Going beyond T2′ by ruling out fractions of an electron

Example 1: the cation CHBF⁺ (SMILES [B+]=CF) with its C–F bond stretched to 2.65 Å, in the valence orbitals of 6-31G

The cation CHBF⁺ (SMILES [B+]=CF), with its C–F bond stretched from 1.28 to 2.65 Å. Its nuclei are fixed at these points, in Å:
B −0.012 0.099 −2.021
C −0.109 −0.478 −0.76
F 0.069 0.44 1.719
H 0.092 −1.587 −0.808
We keep 14 electrons in 13 localized RHF/6-31G valence orbitals, freeze 6 core electrons and leave out everything beyond the span of the intrinsic atomic orbitals (built on a minimal ANO-RCC basis). They are 7 filled and 6 empty valence.

H is the Hamiltonian in these orbitals, defined by its integrals rounded to doubles, and E₀ is its lowest singlet energy, in this finite basis and not the continuum. Energies are in millihartree, measured from the Hartree–Fock energy, rounded to −161.66741 hartree. Hartree–Fock means the solution that our iterations reach, which need not be the lowest. Bounds are proved, rounding errors included, and other numbers are only computed. The bounds are rounded outwards, and the windows between them come from the printed numbers, as do percentages. A solve can stop short of its optimum, usually by under 0.1 millihartree, so two solves of the same program can differ slightly.

A lower bound L comes from a semidefinite program that writes H − L as a sum of squares, plus terms that vanish at this electron number and spin. The P, Q and G conditions supply the squares O†O in which O is a sum of terms a_p a_q (P), of terms a†_p a†_q (Q), or of terms a†_p a_q and a constant (G). The T2′ condition supplies (C + u)†(C + u) + (C + v)(C + v)†, whose three-body parts cancel. Here C is a sum of cubic terms a†_p a_q a_r, and u and v are sums of single annihilators. We use the doublet part of T2′, in which C has spin ½ and is a sum of terms E_pq a_r, where E_pq = a†_p↑ a_q↑ + a†_p↓ a_q↓. The dual program minimizes the energy over one- and two-electron density matrices that give the vanishing terms a zero mean and no allowed square a negative one. No real state need have these relaxed density matrices.

An upper bound comes from a trial state, for which we try two or more choices of orbitals and starting point, suggested by a rough solve with T2′, and keep the most promising. Apart from the bound, we compute the state's second-order perturbation correction, from a random sample of its terms if there are too many to sum. After the rough solve, each solve starts near the trial state's density matrices or from an earlier solution, so a relaxed value that hardly affects the lower bound can stay too close to the trial state's.

A selected-CI trial state of about 740,000 determinants in natural orbitals gives E₀ ≤ −333.8, and second-order perturbation theory would lower its energy by less than 0.01. P, Q and G give E₀ ≥ −390.6, so the window between the bounds is 56.8 wide. Adding T2′ gives E₀ ≥ −344.7, a window of 10.9. The rest of T2′, and the T1 condition, whose C is a sum of terms a_p a_q a_r, would together add 0.3.

To see what the relaxed density matrices of T2′ still get wrong, we recombine the orbitals into orthonormal ones that each lie on one atom. An arrow gives the neighbour that a hybrid points to.
number | orbital | occupation in the trial state | relaxed
1 | sp(B→C) | 0.88 | 0.88
2 | sp(C→B) | 1.14 | 1.14
3 | sp(B) | 0.86 | 0.86
4 | p(C) | 0.77 | 0.80
5 | p(C→F) | 0.82 | 0.86
6 | p(F→C) | 1.92 | 1.47
7 | sp(C→H) | 1.19 | 1.18
8 | s(H) | 0.74 | 0.74
9 | s(F) | 2.00 | 2.00
10 | p(F) | 2.00 | 1.91
11 | p′(F) | 1.07 | 1.51
12 | sp′(B) | 0.43 | 0.48
13 | p(B) | 0.17 | 0.19

The number N_A of electrons in any set A of these orbitals has integer eigenvalues, so (N_A − k)(N_A − k − 1) ≥ 0 for every integer k. If N_A has the mean k + f, with 0 ≤ f < 1, this says that its variance is at least f(1 − f). That is a condition on the two-electron density matrix, but P, Q, G and T2′ don't always imply it. Where it fails, we let X be the sum of the most violated of these operators, and bound H − μX, which lies below H for μ ≥ 0. The bound is concave in μ, and its slope is minus the relaxed mean of X. So the first slope limits the gain, and the best μ is where that mean changes sign. We round the largest possible gains up.

Each of up to four rounds tests one or more sets that hold all the orbitals of an atom or a fragment. Later rounds skip those that were far from violated, but always keep the tightest. Each round also runs a local search over all sets from 300 random starts, but we list and use the set that this finds only if it is violated by at least 0.01, and by 15% more than the others. We start at the μ whose largest possible gain is about 45% of the distance from the bound to the trial energy with its second-order correction, and choose up to five more from the results so far and the distance that is left.

Round 1.
set | mean and variance in the trial state | relaxed | relaxed variance − f(1 − f)
A1 = {6, 9–11}, on F | 6.988, 0.014 | 6.881, 0.016 | 0.016 − 0.881·0.119 = −0.089
A2 = {1, 3, 12, 13}, on B | 2.354, 0.661 | 2.408, 0.642 | 0.642 − 0.408·0.592 = 0.400
A3 = {2, 4, 5, 7}, on C | 3.922, 0.933 | 3.968, 0.917 | 0.917 − 0.968·0.032 = 0.886
Take X = (N_A1 − 6)(N_A1 − 7), whose relaxed mean is −0.089.
μ | largest possible gain | E₀ ≥ | gain | relaxed mean of N_A1 | of X
55 | 4.9 | −341.1 | 3.6 | 6.94 | −0.036
100 | 8.9 | −341.1 | 3.6 | 7.01 | 0.037
79 | 7.1 | −340.6 | 4.1 | 6.97 | 0.002
We keep μ = 79, which leaves a window of 6.8.

Round 2, keeping what we have subtracted so far.
set | mean and variance in the trial state | relaxed | relaxed variance − f(1 − f)
A1 | 6.988, 0.014 | 6.973, 0.028 | 0.028 − 0.973·0.027 = 0.002
Too little violation is left in these sets to be worth another round.

So the best try gives −340.6 ≤ E₀ ≤ −333.8, and these inequalities have closed 38% of the window that T2′ left.

Example 2: CCl⁺ at 2.90 Å (singlet), in cc-pVDZ

The definitions and methods carry over from above, with every symbol now referring to this example.

CCl⁺, with its nuclei 2.90 Å apart along z. We keep 10 electrons in 26 localized RHF/cc-pVDZ orbitals, and freeze 12 core electrons. They are 5 filled, 3 empty valence and 18 outer.

Energies are in millihartree, measured from the Hartree–Fock energy, rounded to −496.65690 hartree.

A selected-CI trial state of about 1 million determinants in atom-centred orbitals gives E₀ ≤ −338.1, and second-order perturbation theory would lower its energy by 0.44. P, Q and G give E₀ ≥ −446.3, so the window between the bounds is 108.2 wide. Adding T2′ gives E₀ ≥ −365.2, a window of 27.1. The rest of T2′, and the T1 condition, whose C is a sum of terms a_p a_q a_r, would together add 0.9.

To see what the relaxed density matrices of T2′ still get wrong, we recombine the orbitals into orthonormal ones that each lie on one atom. Outer orbitals lie beyond the valence shells.
number | orbital | occupation in the trial state | relaxed
1 | s(C) | 1.89 | 1.86
2 | p(C→Cl) | 0.44 | 0.58
3 | p(Cl→C) | 1.58 | 1.44
4 | s(Cl) | 1.97 | 1.97
5 | px(Cl) | 1.53 | 1.54
6 | py(Cl) | 1.53 | 1.54
7 | px(C) | 0.47 | 0.47
8 | py(C) | 0.47 | 0.47
9–17 | outer(C) | 0.03 | 0.03
18–26 | outer(Cl) | 0.10 | 0.10

Round 1.
set | mean and variance in the trial state | relaxed | relaxed variance − f(1 − f)
A1 = {1, 2, 7–17}, on C | 3.297, 0.223 | 3.408, 0.088 | 0.088 − 0.408·0.592 = −0.154
Take X = (N_A1 − 3)(N_A1 − 4), whose relaxed mean is −0.154.
μ | largest possible gain | E₀ ≥ | gain | relaxed mean of N_A1 | of X
78 | 12.1 | −355.7 | 9.5 | 3.37 | −0.079
160 | 24.7 | −355.8 | 9.4 | 3.26 | 0.097
120 | 18.5 | −353.9 | 11.3 | 3.33 | 0.002
We keep μ = 120, which leaves a window of 15.8.

Round 2, keeping what we have subtracted so far.
set | mean and variance in the trial state | relaxed | relaxed variance − f(1 − f)
A1 | 3.297, 0.223 | 3.326, 0.222 | 0.222 − 0.326·0.674 = 0.002
Too little violation is left in these sets to be worth another round.

So the best try gives −353.9 ≤ E₀ ≤ −338.1, and these inequalities have closed 42% of the window that T2′ left.